5 bosons with inverse-square, Coulomb and linear forces in 3D

In the 3D continuum (ħ = 1), 5 bosons have H = Σ pᵢ²/2 + Σ (0.8/rᵢⱼ² − 1/rᵢⱼ + rᵢⱼ/2), with 10 pairs. Bound the lowest energy E at zero total momentum.

Final and intermediate bounds are rounded outwards (lower ones down, upper ones up), with their coefficients rounded in the safe direction. Gaps come from the printed numbers.

1. Hall and Post's identity. At zero total momentum Σ pᵢ² = Σ (pᵢ − pⱼ)²/5, so H is 2/5 of a sum over pairs of h = −∇² + 2/r² − 5/(2r) + 5r/4.

2. A Coulomb envelope. Positive powers of r are convex in 1/r, so they lie above their tangents, and −∇² − g/r ≥ −g²/(2ℓ + 2)² at angular momentum ℓ. The term 2/r² acts as ℓ = 1.
Touching at r = 1.5, h ≥ −∇² + 2/r² + 3.75 − 5.3125/r ≥ 3.75 − 5.3125²/16 ≥ 1.9860.
So E ≥ 4·1.9860 = 7.944.

3. Local energies. If φu > 0 and Q = r(h − ε)(φu)/φ ≥ 0, then h ≥ ε at that angular momentum, by Barta's inequality. The polynomial u is the series solution of Q = 0, cut off and rounded down.
ε = 2.14, φ = r·exp(−1.7r): Q = −ru″ − (4 − 3.4r)u′ + (4.3 − 5.03r + 1.25r²)u.
Then u = 1 + 1.07r gives Q ≥ 0.02 + 3.209r − 4.133r² + 1.337r³ ≥ 0, as 4.133² ≤ 4·3.209·1.337.
ε = 2.24, φ = r·exp(−2.1r): Q = −ru″ − (4 − 4.2r)u′ + (5.9 − 6.65r + 1.25r²)u.
Then u = 1 + 1.47r + 0.819r² gives Q ≥ 0.02 + 0.007r + 3.186r² − 3.609r³ + 1.023r⁴ ≥ 0, as 3.609² ≤ 4·3.186·1.023.
ε = 2.29, φ = r·exp(−2.4r): Q = −ru″ − (4 − 4.8r)u′ + (7.1 − 8.05r + 1.25r²)u.
Then u = 1 + 1.77r + 1.30r² + 0.483r³ gives Q ≥ 0.02 + 0.013r + 0.0175r² + 2.132r³ − 2.264r⁴ + 0.6037r⁵ ≥ 0, as 2.264² ≤ 4·2.132·0.6037.
ε = 2.32, φ = r·exp(−2.6r): Q = −ru″ − (4 − 5.2r)u′ + (7.9 − 9.08r + 1.25r²)u.
Then u = 1 + 1.97r + 1.67r² + 0.773r³ + 0.195r⁴ gives Q ≥ 0.02 + 0.027r + 0.0094r² + 0.0044r³ + 0.6651r⁴ − 0.8044r⁵ + 0.2437r⁶ ≥ 0, as 0.8044² ≤ 4·0.6651·0.2437.
The first polynomial gives E ≥ 4·2.14 = 8.56, and the last E ≥ 4·2.32 = 9.28.

4. A trial state. With all 5 in exp(−r²/2), the relative motion has the oscillator energy 6, half of it kinetic, and Σ⟨1/rᵢⱼ²⟩ = 10, Σ⟨1/rᵢⱼ⟩ = 10·√(2/π) ≥ 7.9788 and Σ⟨rᵢⱼ⟩ = 10·2√(2/π) ≤ 15.958.

5. The upper bound. Stretching that state by t gives ⟨H⟩ ≤ 11/t² − 7.9788/t + 7.979t. At t = 1.17, E ≤ 10.552.

Result: 9.28 ≤ E ≤ 10.552. Relative to the trial state's kinetic energy, 3/1.17² ≈ 2.19, the gaps are 119% (Coulomb envelope), 91.0% (first polynomial) and 58.1% (last polynomial). The pair's numerical solution, which guided each ε, would give 9.457 (uncertified).

Second case. 5 bosons have H = Σ pᵢ²/2 + Σ (0.8/rᵢⱼ² − 4/rᵢⱼ + rᵢⱼ), with 10 pairs.

1. Hall and Post's identity. At zero total momentum Σ pᵢ² = Σ (pᵢ − pⱼ)²/5, so H is 2/5 of a sum over pairs of h = −∇² + 2/r² − 10/r + 5r/2.

2. A Coulomb envelope. The term 2/r² acts as ℓ = 1.
Touching at r = 0.7, h ≥ −∇² + 2/r² + 3.5 − 11.225/r ≥ 3.5 − 11.225²/16 ≥ −4.376.
So E ≥ 4(−4.376) ≥ −17.51.

3. Local energies.
ε = −4.15, φ = r·exp(−3.3r): Q = −ru″ − (4 − 6.6r)u′ + (3.2 − 6.74r + 2.5r²)u.
Then u = 1 + 0.8r gives Q ≥ 1.1r − 2.90r² + 2r³ ≥ 0, as 2.90² ≤ 4·1.1·2.
ε = −4.04, φ = r·exp(−3.7r): Q = −ru″ − (4 − 7.4r)u′ + (4.8 − 9.65r + 2.5r²)u.
Then u = 1 + 1.2r + 0.499r² gives Q ≥ 0.7004r² − 1.816r³ + 1.247r⁴ ≥ 0, as 1.816² ≤ 4·0.7004·1.247.
ε = −3.985, φ = r·exp(−4.1r): Q = −ru″ − (4 − 8.2r)u′ + (6.4 − 12.825r + 2.5r²)u.
Then u = 1 + 1.6r + 1.053r² + 0.3326r³ gives Q ≥ 0.005r + 0.0016r² + 0.80587r³ − 1.6331r⁴ + 0.8315r⁵ ≥ 0, as 1.6331² ≤ 4·0.80587·0.8315.
The first polynomial gives E ≥ 4(−4.15) = −16.6, and the last E ≥ 4(−3.985) = −15.94.

4. A trial state. As in the last case.

5. The upper bound. Stretching that state by t gives ⟨H⟩ ≤ 11/t² − 31.915/t + 15.958t. At t = 0.59, E ≤ −13.07.

Result: −15.94 ≤ E ≤ −13.07. Relative to the trial state's kinetic energy, 3/0.59² ≈ 8.62, the gaps are 51.5% (Coulomb envelope), 41.0% (first polynomial) and 33.3% (last polynomial). The pair's numerical solution would give −15.84 (uncertified).

Third case. 5 bosons have H = Σ pᵢ²/2 + Σ (0.8/rᵢⱼ² − 2/rᵢⱼ + 4rᵢⱼ), with 10 pairs.

1. Hall and Post's identity. At zero total momentum Σ pᵢ² = Σ (pᵢ − pⱼ)²/5, so H is 2/5 of a sum over pairs of h = −∇² + 2/r² − 5/r + 10r.

2. A Coulomb envelope. The term 2/r² acts as ℓ = 1.
Touching at r = 0.75, h ≥ −∇² + 2/r² + 15 − 10.625/r ≥ 15 − 10.625²/16 ≥ 7.944.
So E ≥ 4·7.944 ≥ 31.77.

3. Local energies.
ε = 8.5, φ = r·exp(−3.3r): Q = −ru″ − (4 − 6.6r)u′ + (8.2 − 19.39r + 10r²)u.
Then u = 1 + 2.05r gives Q ≥ 10.95r − 29.75r² + 20.5r³ ≥ 0, as 29.75² ≤ 4·10.95·20.5.
ε = 8.9, φ = r·exp(−4.2r): Q = −ru″ − (4 − 8.4r)u′ + (11.8 − 26.54r + 10r²)u.
Then u = 1 + 2.9r + 3.2r² gives Q ≥ 0.2 + 0.04r + 24.5r² − 56.0r³ + 32r⁴ ≥ 0, as 56.0² ≤ 4·24.5·32.
ε = 9.18, φ = r·exp(−4.7r): Q = −ru″ − (4 − 9.4r)u′ + (13.8 − 31.27r + 10r²)u.
Then u = 1 + 3.45r + 4.87r² + 3.38r³ gives Q ≥ 0.07r + 0.0405r² + 24.17r³ − 57.00r⁴ + 33.8r⁵ ≥ 0, as 57.00² ≤ 4·24.17·33.8.
ε = 9.30, φ = r·exp(−5.3r): Q = −ru″ − (4 − 10.6r)u′ + (16.2 − 37.39r + 10r²)u.
Then u = 1 + 4.05r + 7.11r² + 6.91r³ + 3.79r⁴ gives Q ≥ 0.05r + 0.1045r² + 0.2171r³ + 34.82r⁴ − 72.61r⁵ + 37.9r⁶ ≥ 0, as 72.61² ≤ 4·34.82·37.9.
The first polynomial gives E ≥ 4·8.5 = 34, and the last E ≥ 4·9.30 = 37.2.

4. A trial state. As in the last case.

5. The upper bound. Stretching that state by t gives ⟨H⟩ ≤ 11/t² − 15.957/t + 63.832t. At t = 0.58, E ≤ 42.21.

Result: 37.2 ≤ E ≤ 42.21. Relative to the trial state's kinetic energy, 3/0.58² ≈ 8.92, the gaps are 117% (Coulomb envelope), 92.0% (first polynomial) and 56.2% (last polynomial). The pair's numerical solution would give 37.83 (uncertified).